Band bottom of a face-centred cubic array of quantum dots with space group Fm3̄m

A particle in the infinite continuum has H = −∇²/(4π²) + V. The cell is spanned by perpendicular vectors of length 1, with extra translations (0, 1/2, 1/2), (1/2, 0, 1/2) and (1/2, 1/2, 0). With centres in fractional coordinates, V = −40 in balls of radius 0.11 centred at (1/8, 1/8, 1/8), (1/8, 1/8, 7/8), (1/8, 3/8, 3/8), (1/8, 3/8, 5/8), (3/8, 1/8, 3/8), (3/8, 1/8, 5/8), (3/8, 3/8, 1/8) and (3/8, 3/8, 7/8); and V = 0 elsewhere. Bound its least energy E₀.

Bounds are rounded outwards (lower ones down, upper ones up), and each term in a sum's upper bound is rounded up. Percentage widths come from the printed numbers.

The balls fill f = 32×(4π/3)×0.11³ ≈ 0.17841 of the cell. So ⟨V⟩ ≈ −7.1364, its variance is σ² ≈ 234.53, and −40 ≤ E₀ ≤ −7.13. Wave vectors are listed in the reciprocal basis, so exp(2πi G·r) is periodic for integers G = (h, j, l) that are all even or all odd, and |G|² = h² + j² + l². The ground state is periodic, and every wave but the constant has kinetic energy t = |G|² ≥ 3. Temple's bound fails, since 3 − 40 doesn't exceed ⟨V⟩. Capping all those t at 3 lowers H to 3 + V minus 3 times the projector on the constant. So E is a lower bound if 3 + V − E is positive, with harmonic mean at least 3. At E = −37.57 that mean is 1/(0.17841/0.57 + 0.82159/40.57) ≈ 3.001.

The Fourier coefficients are V(G) = V f F S, where F = 3(sin x − x cos x)/x³ at x = 2π|G| × radius, and S is the mean of exp(−2πi G·r) over the centres. Let w sum |V(G)|² over a set of equivalent G, so that by Parseval the w total σ². Among the first shells, it vanishes for (2, 0, 0), (2, 2, 0), (2, 2, 2) and (4, 2, 0). Off the constant, H ≥ t − 40, so by the Schur complement any E below −37 with Σ w/(t − 40 − E) ≤ ⟨V⟩ − E is a lower bound. Try E = −38.99, with F and w calculated from unrounded values:

G | count | t | x | F | S | w | w/(t − 1.01) ≤
(1, 1, 1) | 8 | 3 | 1.20 | 0.864 | 0.354 | 38.003 | 19.097
(3, 1, 1) | 24 | 11 | 2.29 | 0.564 | −0.354 | 48.62 | 4.867
(4, 0, 0) | 6 | 16 | 2.76 | 0.417 | −1 | 53.19 | 3.549
(3, 3, 1) | 24 | 19 | 3.01 | 0.342 | 0.354 | 17.86 | 0.993

The remaining 76.86, or 33% of σ², has t ≥ 24 and adds at most 3.344. The total, 31.850, is under ⟨V⟩ − E ≥ 31.853, so E₀ ≥ −38.99, which is worse than −37.57.

In real space, cut out a ball of radius 0.125 around each dot, with a free (Neumann) wall, which can only lower the energy. These don't overlap, and H ≥ 0 between them. At E = −31.11 the radial solution sin(qr)/r has q ≈ 18.734, no node, and u′/u ≈ −19.08 at r = 0.11. The outer solution, with decay rate 35.05 and no slope at the wall, has the lower value −19.09 there. Joined, they make a positive u with Hu ≥ Eu, so E₀ ≥ −31.11, which is better than −37.57.

Now keep all waves below t = Λ, and write [g] for a function's matrix in them. Schur's bound subtracts ([V²] − [V]²)/(Λ − 40 − E) from [V]. Capping the kinetic energy at Λ replaces [V] by [1/(Λ + V − E)]⁻¹ − Λ + E, since a positive g is at least [1/g]⁻¹. Either way, E is a lower bound if t plus that matrix has no eigenvalue below E.

waves | Λ | Ritz (upper) | Schur | capped | width/(⟨V⟩ − E₀) | time
1 | 3 | −7.13 | −43.46 | −37.57 | 153% | 5 ms
15 | 8 | −12.39 | −44.11 | −34.47 | 111% | 7 ms
59 | 16 | −21.02 | −40.64 | −30.80 | 49% | 16 ms
169 | 32 | −25.09 | −33.07 | −28.64 | 18% | 65 ms
411 | 56 | −26.91 | −28.39 | −27.90 | 5.0% | 0.4 s
965 | 99 | −27.09 | −27.64 | −27.51 | 2.1% | 3.0 s

So −27.51 ≤ E₀ ≤ −27.09. The table's percentages take ⟨V⟩ − E₀ as 19.9536. From 169 waves on, the width falls about as Λ^−1.9. The Ritz state has kinetic energy 9.0, and 90% of its weight in the balls, which fill 18%.

Second-order perturbation theory has Σw/t ≈ 12.668 + 4.420 + 3.324 + 0.940, plus at most 3.203. Its energy, in [−31.70, −28.48], is provably too low.

At other strengths:

V scaled by | ⟨V⟩ | capped, one wave | E₀ from 411 waves
−1 | 7.14 | 0.50 | [1.395, 1.487]
0.25 | −1.78 | −7.70 | [−3.65, −3.52]
1 | −7.14 | −37.57 | [−27.90, −26.91]
4 | −28.55 | −157.55 | [−145.3, −142.1]